Three proposed lower bounds for BeLi⁶⁺ at R = 0.62

In atomic units and in the continuum, h = −∇²/2 − 4/r₁ − 3/r₂, with the centres fixed 0.62 apart. E is its lowest level.
Test these claims.
(a) exp(−4r₁ − 3r₂) has the local energy −25/2 − 12·cos θ, with θ the angle at the electron. Where r₁ = r₂ = 0.62, θ = 60°, and the electron is mostly closer, so E ≥ −25/2 − 6.
(b) Each centre binds the electron by at most its own 1s energy, so E ≥ −8 − 9/2.
(c) Give the centres 3/5 and 2/5 of the kinetic energy: E ≥ −8/(3/5) − (9/2)/(2/5).

Final and intermediate bounds are rounded outwards (lower ones down, upper ones up), with their coefficients and those of P rounded in the safe direction. Gaps come from the printed bounds.

1. A bound that holds. Put ξ = (r₁ + r₂)/0.62, η = (r₂ − r₁)/0.62, x = (1 − η)/2 and ψ = (ξ + c)^σ·e^(βη − pξ)P(x), with σ = 4.34/(2p) − 1. Then hψ/ψ + 2p²/0.62² = (GP/P − f)/(2r₁r₂), where y = 1/(ξ + c),
f = σ[2pc + σ + 1 − 2(p(c² − 1) + cσ)y + (σ − 1)(c² − 1)y²] and GP = x(1 − x)(4(p² − β²)P + 4βP′ − P″) + (1 − 2x)((2β − 0.62)P − P′).
By Barta's inequality, P > 0 and GP ≥ P·max f prove that h is at least −2p²/R², with R the distance between the centres. P comes from the power series, and a polynomial is nonnegative on [0, 1] if its coefficients' running sums are.
At p = 1.62, σ = 4.34/3.24 − 1 ≈ 0.33951, and c = 0.9 gives f ≤ 1.445 + 0.002y + 0.043y² ≤ 1.458 for 0 < y ≤ 1/1.9.
With β = 0.6, P = 1 − 0.88x + 1.2x² − 0.23x³ + 0.47x⁴ + 0.1x⁵ + 0.14x⁶ has GP − 1.458P = 0.002 − 0.00176x + 0.080912x² − 0.046252x³ − 0.030228x⁴ + 0.35532x⁵ + 3.105768x⁶ − 1.816096x⁷ − 1.268064x⁸, with running sums 0.002, 0.00024, 0.081152, 0.0349, 0.004672, 0.359992, 3.46576, 1.649664, 0.3816.
So E ≥ −2·1.62²/0.62² = −13122/961 ≥ −13.655.

2. A trial state. Take e^(−1.47ξ)Y with Y = 1 + 0.5η + 0.6η² + 0.1η³. The volume element is (ξ² − η²)dξ dη. So for charges Z₁ and Z₂ and a decay rate w in ξ, ⟨h⟩ = 2⟨w²(ξ² − 1) + (1 − η²)Y′²/Y² − R(Z₁ + Z₂)ξ − R(Z₁ − Z₂)η⟩/(R²⟨ξ² − η²⟩), with separate averages over ξ and η. The weight e^(−2.94ξ) on ξ > 1 gives ⟨ξ⟩ = 197/147 and ⟨ξ²⟩ = 41309/21609. Also
Y² = 1 + η + 1.45η² + 0.8η³ + 0.46η⁴ + 0.12η⁵ + 0.01η⁶ and (1 − η²)Y′² = 0.25 + 1.2η + 1.49η² − 0.48η³ − 1.65η⁴ − 0.72η⁵ − 0.09η⁶.
The weight Y² has mean 4139/2625 on |η| < 1, and gives ⟨η⟩ = 1340/4139, ⟨η²⟩ = 5435/12417 and ⟨(1 − η²)Y′²/Y²⟩ = 1060/4139. So
⟨h⟩ ≈ 2(1.47²·0.91166 + 0.256101 − 4.34·1.34014 − 0.62·0.323750)/(0.62²(1.91166 − 0.437706)), and ⟨h⟩ ≤ −13.381.

3. The claims.
(a) comes to −18.5. That's true, as E ≥ −13.655, but the argument fails. Barta's bound needs the least local energy anywhere, however unlikely the place. On the axis beyond either centre θ = 0, which gives −49/2.
(b) comes to −12.5, and is false: the trial state lies at least 0.881 below it. Each 1s energy uses the whole kinetic energy, and h has it only once.
(c) comes to −24.584 (rounded down), and is sound. The best share for the first is 4/7, which gives −49/2.

Result: −13.655 ≤ E ≤ −13.381. Relative to the trial state's total binding, 13.381, the gaps are 2.0% (local energy) and 83.7% (claim (c)).